A one-dimensional cluster A₃B with contact forces

The real line holds three bosons A of mass 1 and a fixed centre B. H = Σpᵢ²/2mᵢ + Σgᵢⱼδ(xᵢ − xⱼ) over six pairs (ħ = 1), where g(AA) = −1 and g(AB) = −4. Is A₃B stable, and where is the bottom E of its spectrum?

Decimal bounds, including those on the margin of stability, are rounded outwards (lower ones down, upper ones up). Percentages come from the printed bounds.

A pair of reduced mass μ has the cusp exp(−κ|x|), with κ = −μg: κ(AA) = 1 × 1/2 = 1/2 and κ(AB) = 4 × 1 = 4. So A₂ is bound at −½ × 1/2 × 1 = −1/4 and AB is bound at −½ × 4 × 4 = −8.

Share each particle's kinetic energy equally among its attractive pairs (three for A), which then have reduced masses μ(AA) = 3/2 and μ(AB) = 3. That gives E ≥ −Σμg²/2 = −297/4 = −74.2500.

Barta: E is at least the least Hψ/ψ of any positive ψ. The product ψ of the six cusps cancels every δ, and decays in each gap at the rate a = Σκ of the pairs spanning it. With vᵢ = −∂ᵢ ln ψ/mᵢ, the two orderings up to reflection have
ordering | a | v | Hψ/ψ = −Σ½mv² | probability
AAAB | 5, 9, 12 | −5, −4, −3, 0 | −25/2 − 8 − 9/2 = −25 | 5/17
AABA | 5, 9, 5 | −5, −4, 0, 5 | −25/2 − 8 − 25/2 = −33 | 12/17
The least value, in AABA, proves E ≥ −33. The probabilities go as 1/Πa, and averaging gives E ≤ −521/17 ≤ −30.6470.

The v need not be a gradient. Squaring ∂ᵢ + mᵢvᵢ proves E ≥ −max Σ½mv² whenever the separation speeds of two neighbours, before and after their exchange, add up to at least −2g: 2 for AA and 8 for AB. The centre B keeps v = 0. The optimum rounds to this, with v reversed and negated in mirror images.
ordering | v | Σ½mv²
AAAB | −5.46, −4.46, −3.46, 0 | 30.8374
AABA | −5, −4, 0, 4.54 | 30.8058
In AABA, for instance, AA has 2 × 1 = 2, AB has 4 + 4 = 8 with ABAA and BA has 4.54 + 3.46 = 8 with AAAB. Hence E ≥ −30.8374.

For an upper bound, let the rate in a gap depend freely on the two groups that it separates: a = 4.9 for A–A₂B, 12.5 for B–A₃ and 9 for A₂–AB.
ordering | probability | v | Σ½mv² | contacts Σga
AAAB | 0.2816 | −4.9, −4.1, −3.5, 0 | 26.54 | −4.9 − 9 − 50 = −63.9
AABA | 0.7184 | −4.9, −4.1, 0, 4.9 | 32.42 | −4.9 − 36 − 19.6 = −60.5
The unrounded entries give E ≤ −30.6983, and sums of 3, 8 and 24 such functions, with identical particles told apart and then symmetrized, give −30.7306, −30.7457 and −30.7506 (1.2 s).

Against E ≤ −30.7506, relative gaps are 141% for shared kinetic energy, 7.3% for Barta and 0.21% for the unrounded v, whose bound is −30.8139 (8 ms). Uncertified, the optimum's multipliers (and the trial state) give probability 0.747 (0.731) to AABA and 0.253 (0.269) to AAAB, while ⟨δ⟩ is 2.54 (2.50) for AA and 4.50 (4.50) for AB.

The same bound on the fragments gives thresholds of at least −18.1878 for A + A₂B, −33/4 for A₂ + AB and −1 for B + A₃. So A₃B is stable, by at least 12.5628, or about 41% of |E|.